Building Bazley's bound for ¹Ag, ³B₃u and ¹B₃u in He₃H₂⁶⁺ (centred square, R = 0.8 bohr)

Two electrons move in the continuum around fixed nuclei: He(2), H(1), He(3) and H(2) go round a square, at a distance R from He(1) at its centre, where R = 0.8. In atomic units Ĥ = h₁ + h₂ + 1/r₁₂, with h = −∇²/2 − 2/r_He(1) − 2/r_He(2) − 1/r_H(1) − 2/r_He(3) − 1/r_H(2). Energies omit the nuclear repulsion, 2·2/0.8 + 2·4/0.8 + 4·2/1.1314 + 1/1.6 + 4/1.6 ≈ 25.196. The point group is D2h, with He(1) at (0, 0, 0), He(2) at (0.80, 0, 0) and H(1) at (0, 0.80, 0) and the others placed by symmetry. In each of the sectors ¹Ag (totally symmetric), ³B₃u (transforming like x) and ¹B₃u, the levels are E₀ ≤ E₁ ≤ …, with each multiplet counted once. Which configurations carry the lower bound on E₀?

Bounds are rounded outwards (lower ones down, upper ones up). Gaps and percentages come from the printed numbers.

The states of h below −1.45 are counted by the eigenvalues above 1 of its Birman–Schwinger kernel. Expanding that in 1925 Sturmians, with a bound on the rest, shows that eigenvalue number 31 is at most 0.977, so there are only 30: 8×ag + 5×b₃u + 5×b₂u + 5×b₁u + 2×b₁g + 2×b₂g + 2×b₃g + au. Gaussian orbitals |i⟩ approximate those, and 2×b₃u + 2×b₂u + 4×ag + b₁g + b₂g + b₃g + b₁u more, marked °, allow for correlation. Bounds on their residuals prove h ≥ Σ eᵢ|i⟩⟨i| − 1.45(1 − P), where P projects on all 42. These are the main ones used below, with their radius about the centre of charge, their mean inverse distance from each kind of centre (which shows where they sit) and their e:

orbital | √⟨r²⟩ | ⟨1/r_He(1)⟩ | ⟨1/r_He(2)⟩ | ⟨1/r_H(1)⟩ | e
1ag | 0.660 | 2.35 | 1.33 | 1.19 | −9.262
1b₃u | 0.964 | 1.25 | 1.63 | 0.90 | −6.798
1b₂u | 1.04 | 1.20 | 0.90 | 1.35 | −5.638
2ag | 1.2 | 1.40 | 1.29 | 0.84 | −4.763
3ag | 1.4 | 0.96 | 0.84 | 1.01 | −4.065
2b₃u | 2.0 | 0.65 | 0.69 | 0.55 | −3.037
5ag | 2.5 | 0.69 | 0.56 | 0.49 | −2.437
3b₃u | 2.1 | 0.58 | 0.62 | 0.57 | −2.176
5b₃u | 3.5 | 0.40 | 0.41 | 0.35 | −1.757
9ag° | 1.9 | 0.99 | 1.29 | 0.98 | −1.084
7b₃u° | 2.0 | 1.20 | 1.07 | 0.77 | −0.568
11ag° | 2.3 | 1.90 | 1.08 | 0.78 | −0.314

Without repulsion a configuration has its bare energy, the sum of its e. A state with an electron outside P is only known to lie above −9.262 − 1.45 = −10.712, a ceiling on every bound from these orbitals. Bazley's projection restores part of the repulsion: by Cauchy–Schwarz, 1/r₁₂ is at least the operator that is (Q r₁₂ Q)⁻¹ on a set Q of configurations and 0 elsewhere, so that replacement lowers every level. A bound is set either by an eigenvalue of the matrix inside Q or by something left outside. Q starts from the lowest configuration. Each later step adds the lowest one outside if that holds the bound down, and otherwise the one that gains most at that step. The first few give a certificate: with their bare energies D on a diagonal and a rounded matrix M ≥ Q r₁₂ Q, completing squares in D + M⁻¹ − x leaves as many negative ones as there are eigenvalues below x. That is done with the exact M⁻¹ and shown rounded, without terms under 0.0005, and rounding M and x can leave it a little below the table's row for the same configurations. The conclusions use each table's last row, and not these short certificates.

¹Ag has 12·13/2 (ag⊗ag) + 7·8/2 (b₃u⊗b₃u) + 7·8/2 (b₂u⊗b₂u) + 6·7/2 (b₁u⊗b₁u) + 3·4/2 (b₁g⊗b₁g) + 3·4/2 (b₂g⊗b₂g) + 3·4/2 (b₃g⊗b₃g) + 1·2/2 (au⊗au) = 174 configurations. From above, 128 correlated Gaussians give −17.0700, which leaves 1.4540 to recover from bare (1ag)².

added to Q | its bare energy | bound set by | E₀ ≥ | recovered
(1ag)² | −9.262 − 9.262 = −18.524 | Q's matrix | −17.346 | 81.0%
1ag 2ag | −9.262 − 4.763 = −14.025 | Q's matrix | −17.300 | 84.2%
(1b₃u)² | −6.798 − 6.798 = −13.596 | Q's matrix | −17.281 | 85.5%
1ag 3ag | −9.262 − 4.065 = −13.327 | Q's matrix | −17.262 | 86.8%
(1b₂u)² | −5.638 − 5.638 = −11.276 | Q's matrix | −17.253 | 87.4%
1ag 5ag | −9.262 − 2.437 = −11.699 | Q's matrix | −17.245 | 88.0%
1ag 11ag° | −9.262 − 0.314 = −9.576 | Q's matrix | −17.237 | 88.5%
all 174 |  | Q's matrix | −17.142 | 95.0%

For the first three, with x = −17.282:

rows of M | rows of M⁻¹, to four decimals | diagonal of D + M⁻¹ − x
0.849  −0.222  0.179 | 1.2566  0.1933  −0.1339 | 0.0146
−0.222  1.223  −0.318 | 0.1933  0.9068  0.2078 | 4.1638
0.179  −0.318  1.221 | −0.1339  0.2078  0.8928 | 4.5788

The quadratic form is about 4.579(v₃ − 0.029v₁ + 0.045v₂)² + 4.154(v₂ + 0.048v₁)² + 0.0011v₁². Outside Q nothing is below 1ag 3ag at −13.327, so E₀ ≥ −17.282, against the table's −17.281.

³B₃u has 12·7 (ag⊗b₃u) + 7·3 (b₂u⊗b₁g) + 6·3 (b₁u⊗b₂g) + 3·1 (b₃g⊗au) = 126 configurations. From above, 128 correlated Gaussians give −15.1624, which leaves 0.8976 to recover from bare 1ag 1b₃u.

added to Q | its bare energy | bound set by | E₀ ≥ | recovered
1ag 1b₃u | −9.262 − 6.798 = −16.060 | Q's matrix | −15.264 | 88.7%
1b₃u 2ag | −6.798 − 4.763 = −11.561 | Q's matrix | −15.228 | 92.7%
1ag 2b₃u | −9.262 − 3.037 = −12.299 | Q's matrix | −15.220 | 93.6%
1ag 7b₃u° | −9.262 − 0.568 = −9.830 | Q's matrix | −15.215 | 94.1%
1ag 5b₃u | −9.262 − 1.757 = −11.019 | Q's matrix | −15.210 | 94.7%
2ag 2b₃u | −4.763 − 3.037 = −7.800 | Q's matrix | −15.207 | 95.0%
2ag 7b₃u° | −4.763 − 0.568 = −5.331 | Q's matrix | −15.204 | 95.4%
all 126 |  | Q's matrix | −15.177 | 98.4%

For the first three, with x = −15.221:

rows of M | rows of M⁻¹, to four decimals | diagonal of D + M⁻¹ − x
1.256  −0.327  −0.185 | 0.8476  0.1591  0.0679 | 0.0086
−0.327  1.690  0.123 | 0.1591  0.6242  −0.0234 | 4.2842
−0.185  0.123  2.020 | 0.0679  −0.0234  0.5027 | 3.4247

The quadratic form is about 4.284(v₂ + 0.037v₁ − 0.005v₃)² + 3.425(v₃ + 0.020v₁)² + 0.0013v₁². Outside Q nothing is below 1ag 3b₃u at −11.438, so E₀ ≥ −15.221, against the table's −15.220.

¹B₃u has 12·7 (ag⊗b₃u) + 7·3 (b₂u⊗b₁g) + 6·3 (b₁u⊗b₂g) + 3·1 (b₃g⊗au) = 126 configurations. From above, 128 correlated Gaussians give −14.6979, which leaves 1.3621 to recover from bare 1ag 1b₃u.

added to Q | its bare energy | bound set by | E₀ ≥ | recovered
1ag 1b₃u | −9.262 − 6.798 = −16.060 | Q's matrix | −14.946 | 81.8%
1ag 2b₃u | −9.262 − 3.037 = −12.299 | Q's matrix | −14.916 | 84.0%
1ag 7b₃u° | −9.262 − 0.568 = −9.830 | Q's matrix | −14.896 | 85.5%
1ag 5b₃u | −9.262 − 1.757 = −11.019 | Q's matrix | −14.874 | 87.1%
1b₃u 3ag | −6.798 − 4.065 = −10.863 | Q's matrix | −14.854 | 88.5%
1b₃u 2ag | −6.798 − 4.763 = −11.561 | Q's matrix | −14.844 | 89.3%
1b₃u 9ag° | −6.798 − 1.084 = −7.882 | Q's matrix | −14.837 | 89.8%
all 126 |  | Q's matrix | −14.772 | 94.6%

For the first three, with x = −14.897:

rows of M | rows of M⁻¹, to four decimals | diagonal of D + M⁻¹ − x
0.898  −0.237  −0.138 | 1.1740  0.1573  0.1229 | 0.0110
−0.237  2.006  −0.303 | 0.1573  0.5333  0.1074 | 3.1313
−0.138  −0.303  1.706 | 0.1229  0.1074  0.6152 | 5.6822

The quadratic form is about 5.682(v₃ + 0.022v₁ + 0.019v₂)² + 3.129(v₂ + 0.050v₁)² + 0.0006v₁². Outside Q nothing is below 1b₃u 2ag at −11.561, so E₀ ≥ −14.897, against the table's −14.896.

Taking out of the full Q every configuration with an orbital of one symmetry lowers the bounds by:

orbitals | ¹Ag | ³B₃u | ¹B₃u
ag | 1.382 (to bare (1ag)²) | 0.883 (to bare 1ag 1b₃u) | 1.288 (to bare 1ag 1b₃u)
b₃u | 0.047 | 0.883 (to bare 1ag 1b₃u) | 1.288 (to bare 1ag 1b₃u)
b₂u | 0.027 | 0.005 | 0.019
b₁u | 0.016 | 0.004 | 0.012
b₁g | 0.002 | 0.005 | 0.019
b₂g | 0.001 | 0.004 | 0.012
b₃g | 0.001 | under 0.001 | 0.001
au | under 0.001 | under 0.001 | 0.001

The full bounds took 46 s. In the vector that attains each (uncertified), the slack comes from the projected repulsion and from replacing h by e. Those two parts reach from the unrounded bound up to that vector's own true energy, and so need not add up to the gap to the Gaussians' upper bound. That gap is also given relative to the ionization energy (the ion's ground energy, from a separate trial function, less this level's upper bound: −9.260 + 17.070 = 7.810 for ¹Ag, −9.260 + 15.162 = 5.902 for ³B₃u, −9.260 + 14.697 = 5.437 for ¹B₃u).

sector | leading weights | true − projected repulsion | ⟨h₁ + h₂⟩ − bare | gap
¹Ag | (1ag)² 0.989, 1ag 2ag 0.0050, (1b₃u)² 0.0024 | 1.3959 − 1.3219 = 0.0740 | 0.0063 | 0.0720 (0.92%)
³B₃u | 1ag 1b₃u 0.996, 1b₃u 2ag 0.0023, 1ag 2b₃u 0.00091 | 0.8728 − 0.8646 = 0.0082 | 0.0062 | 0.0146 (0.25%)
¹B₃u | 1ag 1b₃u 0.989, 1ag 2b₃u 0.0051, 1b₃u 2ag 0.0013 | 1.3099 − 1.2347 = 0.0752 | 0.0085 | 0.0741 (1.4%)